When does a Dirac level dive? Critical couplings of the softened Coulomb field 1/(r + 0.04)

In the continuum in three dimensions (ħ = c = 1, unit mass), the radial Dirac equations are G′ + κG/r = (1 + E − V)F and F′ − κF/r = (1 − E + V)G. Here V = −ζf, with f = 1/(r + 0.04). For κ = −1, 1 and −2, bound the ζ at which the lowest level reaches the lower continuum, E = −1. Errors are relative to that ζ.

Bounds are rounded outwards (lower ones down, upper ones up). Errors come from the printed numbers.

At E = −1, eliminating F leaves the form ∫[(G′ + κG/r)²/(ζf) + (2 − ζf)G²] dr, which is positive until the level dives. Completing the square with any y(r) gives ζ ≥ inf L, where L = (2 + y′ − 2κy/r)/((1 + y²)f). Setting the form to zero for a trial G, with averages in G², gives ζ ≤ (1 + √(1 + PK))/P, with P = ⟨f⟩ and K = ⟨(G′/G + κ/r)²/f⟩. From a simple start, and with coefficients from convex optimization, each step adds the term that does best and can be rounded and proved in interval arithmetic, with near ties going to the shorter formula. A few of the others, picked by rank, are compared with it, using unrounded and uncertified optima. The tables give L at a few radii, the lower bound's error, and the time to round and prove it. Errors are measured from the middle of a validated node count's interval.

Take κ = −1.
1. With y = 0.8, L = (2 + 1.6/r)/(1.64f) ≥ 1.46, tightest at r ≈ 0.18.
2. Adding ln(1 + 10r) removes 93% of the error. That gain would be 94% as large with 1/(0.5 + r) and 68% with √r. With y = 0.22 + 0.54 ln(1 + 10r), y′ + 2y/r = 0.44/r + 1.08(ln(1 + 10r)/r + 5/(1 + 10r)) and L ≥ 1.713, tightest at r ≈ 0.091 and 0.51.
3. Adding r/(0.01 + r²) removes 71% of the error. That gain would be 97% as large with r e^(−10r) and 28% with r/(0.1 + r). With y = 0.1 + 0.59 ln(1 + 10r) + 0.0127r/(0.01 + r²), y′ + 2y/r = 0.2/r + 1.18(ln(1 + 10r)/r + 5/(1 + 10r)) + 1.27(3 + 100r²)/(1 + 100r²)² and L ≥ 1.7264, tightest at r ≈ 0.14 and 0.60.
A node count gives 1.73178 < ζ < 1.73179.
step | L(0.03) | L(0.09) | L(0.22) | L(0.5) | L(1) | error | time
1 | 2.36 | 1.57 | 1.47 | 1.71 | 2.28 | 16% | 10 ms
2 | 1.874 | 1.716 | 1.724 | 1.714 | 1.743 | 1.1% | 60 ms
3 | 1.7325 | 1.7305 | 1.7301 | 1.7273 | 1.7409 | 0.31% | 0.1 s
G = r e^(−5.1r) has P ≈ 3.89904 and K = ⟨5.1²/f⟩ = 8.6904, so ζ ≤ 1.772 (2.3%). G = r² e^(−11r^(1/3)) has P ≈ 3.66221 and K = ⟨(1/r − 11/(3r^(2/3)))²/f⟩ = 178354/23625 ≈ 7.54938, so ζ ≤ 1.7346 (0.16%).

Take κ = 1.
1. With y = −0.8, L = (2 + 1.6/r)/(1.64f) ≥ 1.46, tightest at r ≈ 0.18.
2. Adding 1/√r removes 87% of the error. That gain would be 95% as large with r/(0.1 + r). With y = 0.5 − 0.56/√r, y′ − 2y/r = −1/r + 1.4/r^(3/2) and L ≥ 1.918, tightest at r ≈ 0.054 and 0.32.
3. Adding r e^(−5r) removes 70% of the error. That gain would be 92% as large with √r. With y = 0.7 − 0.576/√r − 1.7r e^(−5r), y′ − 2y/r = −1.4/r + 1.44/r^(3/2) + 1.7(1 + 5r)e^(−5r) and L ≥ 1.964, tightest at r ≈ 0.074 and 0.51.
A node count gives 1.98387 < ζ < 1.98388.
step | L(0.02) | L(0.074) | L(0.18) | L(0.41) | L(1) | error | time
1 | 3.00 | 1.64 | 1.46 | 1.62 | 2.28 | 26% | 9 ms
2 | 2.068 | 1.929 | 1.944 | 1.931 | 2.487 | 3.3% | 40 ms
3 | 2.111 | 1.964 | 1.965 | 1.967 | 2.166 | 1.0% | 0.1 s
G = r² e^(−7.4r) has P ≈ 3.12127 and K = ⟨(3/r − 7.4)²/f⟩ = 9.5904, so ζ ≤ 2.11 (6.4%). G = r^(5/2) e^(−12r^(1/3)) has P ≈ 2.78220 and K = ⟨(3.5/r − 4/r^(2/3))²/f⟩ = 1356744/193375 ≈ 7.01613, so ζ ≤ 1.9877 (0.19%).

Take κ = −2.
1. With y = 0.9, L = (2 + 3.6/r)/(1.81f) ≥ 2.62, tightest at r ≈ 0.27.
2. Adding ln(1 + 20r) removes 96% of the error. That gain would be 97% as large with 1/(0.5 + r). With y = 0.11 + 0.394 ln(1 + 20r), y′ + 4y/r = 0.44/r + 1.576(ln(1 + 20r)/r + 5/(1 + 20r)) and L ≥ 2.8472, tightest at r ≈ 0.089 and 0.36.
3. Adding r e^(−2r) removes 84% of the error. That gain would be 97% as large with e^(−5r). With y = 0.0906 + 0.447 ln(1 + 20r) − 0.46r e^(−2r), y′ + 4y/r = 0.3624/r + 1.788(ln(1 + 20r)/r + 5/(1 + 20r)) + 0.46(2r − 5)e^(−2r) and L ≥ 2.8554, tightest at r ≈ 0.33 and 0.99.
A node count gives 2.85691 < ζ < 2.85692.
step | L(0.06) | L(0.15) | L(0.29) | L(0.57) | L(1) | error | time
1 | 3.43 | 2.73 | 2.63 | 2.80 | 3.22 | 8.3% | 9 ms
2 | 2.8570 | 2.8513 | 2.8483 | 2.8563 | 2.9165 | 0.34% | 40 ms
3 | 2.8598 | 2.8575 | 2.8556 | 2.8569 | 2.8555 | 0.053% | 0.1 s
G = r² e^(−7.2r) has P ≈ 3.04925 and K = ⟨7.2²/f⟩ = 20.0736, so ζ ≤ 2.915 (2.0%). G = r^(7/2) e^(−17r^(1/3)) has P ≈ 3.059438 and K = ⟨(1.5/r − 17/(3r^(2/3)))²/f⟩ ≈ 19.29105, so ζ ≤ 2.8592 (0.080%).

The local and trial bounds alone prove that κ = −1 dives before κ = 1, and prove that κ = 1 dives before κ = −2.